Ground-state bootstrap of a double well coupled to two harmonic modes

On the whole of ℝ³, with ħ = 1, H = 0.5p_x² + 0.5p_y² + 0.125p_z² + V and
  V = 0.5(x² − 2)² + 0.5x + 3(y − x²/4)² + 3(z − x²/4)².
Bound the ground energy E₀ on both sides.

Bounds, including derived ones, are rounded outwards (lower ones down, upper ones up). Widths, growth factors and percentages come from the printed numbers, and keep two significant digits.

Expanded, V = 0.875x⁴ − 1.5x²y − 1.5x²z − 2x² + 3y² + 3z² + 0.5x + 2. The partial derivatives of V are
  V_x = 3.5x³ − 3xy − 3xz − 4x + 0.5
  V_y = −1.5x² + 6y
  V_z = −1.5x² + 6z
Stationarity, ⟨[H, O]⟩ = 0, gives
  O = xp_x: ⟨p_x²⟩ = 3.5⟨x⁴⟩ − 3⟨x²y⟩ − 3⟨x²z⟩ − 4⟨x²⟩ + 0.5⟨x⟩
  O = yp_y: ⟨p_y²⟩ = −1.5⟨x²y⟩ + 6⟨y²⟩
  O = zp_z: ⟨p_z²⟩ = −6⟨x²z⟩ + 24⟨z²⟩
  O = p_x: 3.5⟨x³⟩ − 3⟨xy⟩ − 3⟨xz⟩ − 4⟨x⟩ + 0.5 = 0
  O = p_y: −1.5⟨x²⟩ + 6⟨y⟩ = 0
So E₀ = ⟨ε⟩, with ε = 2.625x⁴ − 3.75x²y − 3.75x²z − 4x² + 6y² + 6z² + 0.75x + 2.

Every state has ⟨O†O⟩ ≥ 0, and the ground state also has ⟨O†[H, O]⟩ ≥ 0, as O cannot lower its energy. For O = ∂_x + W, with a polynomial W, these are ⟨P⟩ ≥ 0 and ⟨N⟩ ≥ 0, where
  P = xV_x + W² − W_x, N = ½V_xx − 2WV_x + 0.5W_x² + 0.5W_y² + 0.125W_z², and likewise in the other variables, with their own ⟨p²⟩ from above as the first term of P.

From below:
  O = ∂_x + 0.9 + 0.2x + 0.1y + 0.1z − 0.5x²: P₁ = 3.75x⁴ − 0.2x³ − 3.1x²y − 3.1x²z − 4.86x² + 0.04xy + 0.04xz + 0.01y² + 0.02yz + 0.01z² + 1.86x + 0.18y + 0.18z + 0.61
  O = ∂_y + 2.4y − 0.6x²: P₂ = 0.36x⁴ − 4.38x²y + 11.76y² − 2.4
  O = ∂_z − 0.1 + 4.8z − 1.2x²: P₃ = 1.44x⁴ − 17.52x²z + 0.24x² + 47.04z² − 0.96z − 4.79
  ε − 0.5P₁ − 0.5P₂ − 0.125P₃ = 0.39x⁴ + 0.1x³ − 0.01x²y − 0.01x²z − 1.6x² − 0.02xy − 0.02xz + 0.115y² − 0.01yz + 0.115z² − 0.18x − 0.09y + 0.03z + 3.49375
This equals 1.75 + vᵀGv, where the positive pivots of G's Gaussian elimination show that it is a sum of squares:
  v = (z, y, x², x, 1), G = [0.115, −0.005, −0.005, −0.01, 0.015; −0.005, 0.115, −0.005, −0.01, −0.045; −0.005, −0.005, 0.39, 0.05, −0.81; −0.01, −0.01, 0.05, 0.02, −0.09; 0.015, −0.045, −0.81, −0.09, 1.74375], pivots ≈ 0.12, 0.11, 0.39, 0.012, 0.027
Hence E₀ ≥ 1.75.

Give weight 1 to x and weight 2 to y, z and each momentum. Both conditions, for all O up to a total weight, and stationarity, for products of two such O, form a semidefinite program in the moments. Its least and greatest ⟨H⟩ bound E₀, and its duals are checked exactly. The width between the bounds is relative to the zero-point energy, E₀ − min V ≈ 3.47.

constraints | free moments | lower | upper | width | seconds
⟨V⟩ with position moments only | 13 | −0.7221 | none | — | 0.01
weight 2, without ⟨O†[H, O]⟩ ≥ 0 | 9 | 1.88 | none | — | 0.02
weight 2 (8 operators) | 10 | 1.88 | 3.89 | 0.58 | 0.04
weight 3 (14 operators) | 28 | 2.684 | 3.79 | 0.32 | 0.08
weight 4 (35 operators) | 60 | 2.747005 | 2.7509 | 0.0011 | 0.9
weight 5 (56 operators) | 136 | 2.7470352 | 2.7470403 | 1.5×10⁻⁶ | 6
weight 6 (112 operators) | 221 | 2.74703632 | 2.74703633 | 2.9×10⁻⁹ | 73

Trial states give E₀ ≤ 2.90 (Hartree product) and E₀ ≤ 2.74703634 (24 oscillator states a variable). The bootstrap's upper bound passes the first at weight 4.

With constraints left out at weight 4, each bound's distance from the opposite end of the best interval, [2.74703632, 2.74703633], grows by the factor in brackets:

restriction | lower | upper
no O above weight 2 mixes variables | 2.730 (×540) | 3.58 (×220)
⟨O†O⟩ only without momenta | 2.14 (×19000) | 3.44 (×180)
⟨O†[H, O]⟩ ≥ 0 only to weight 3, stationarity kept | 2.712 (×1100) | 3.73 (×250)
⟨O†O⟩ only to weight 3 | 2.74619 (×27) | 2.844 (×25)
no O of weight 4 acts on z | 2.74628 (×24) | 2.795 (×12)

The same constraints bound other means. The further columns are uncertified.

mean of | certified at weight 4 | a loose optimum at weight 2, without ⟨O†[H, O]⟩ ≥ 0 | Hartree product state
x | [−1.1843, −1.1792] | −0.056 | −1.20
y | [0.41119, 0.41211] | 0.51 | 0.41
z | [0.41119, 0.41211] | 0.51 | 0.41
x² | [1.6447, 1.6485] | 2.02 | 1.62
y² | [0.40052, 0.40115] | 0.46 | 0.37
z² | [0.28846, 0.28909] | 0.36 | 0.27
xy | [−0.5522, −0.5501] | −0.080 | −0.49
yz | [0.19009, 0.19072] | 0.26 | 0.16
xz | [−0.5338, −0.5318] | −0.076 | −0.49

The variance of x is at least 0.242, so the dipole sum rule makes its polarizability at least 4 × 0.242² ≥ 0.234. A Gaussian with variances 0.15, 0.2 and 0.1, centred at (−1.2, 0.42, 0.42), gives E₀ ≤ 2.954, above the best upper bound by 6.0% of the zero-point energy. The harmonic approximation min V + ½Σω, with min V ≈ −0.722 and ω ≈ 1.02, 2.11, 4.19, gives 2.938, which is provably too high.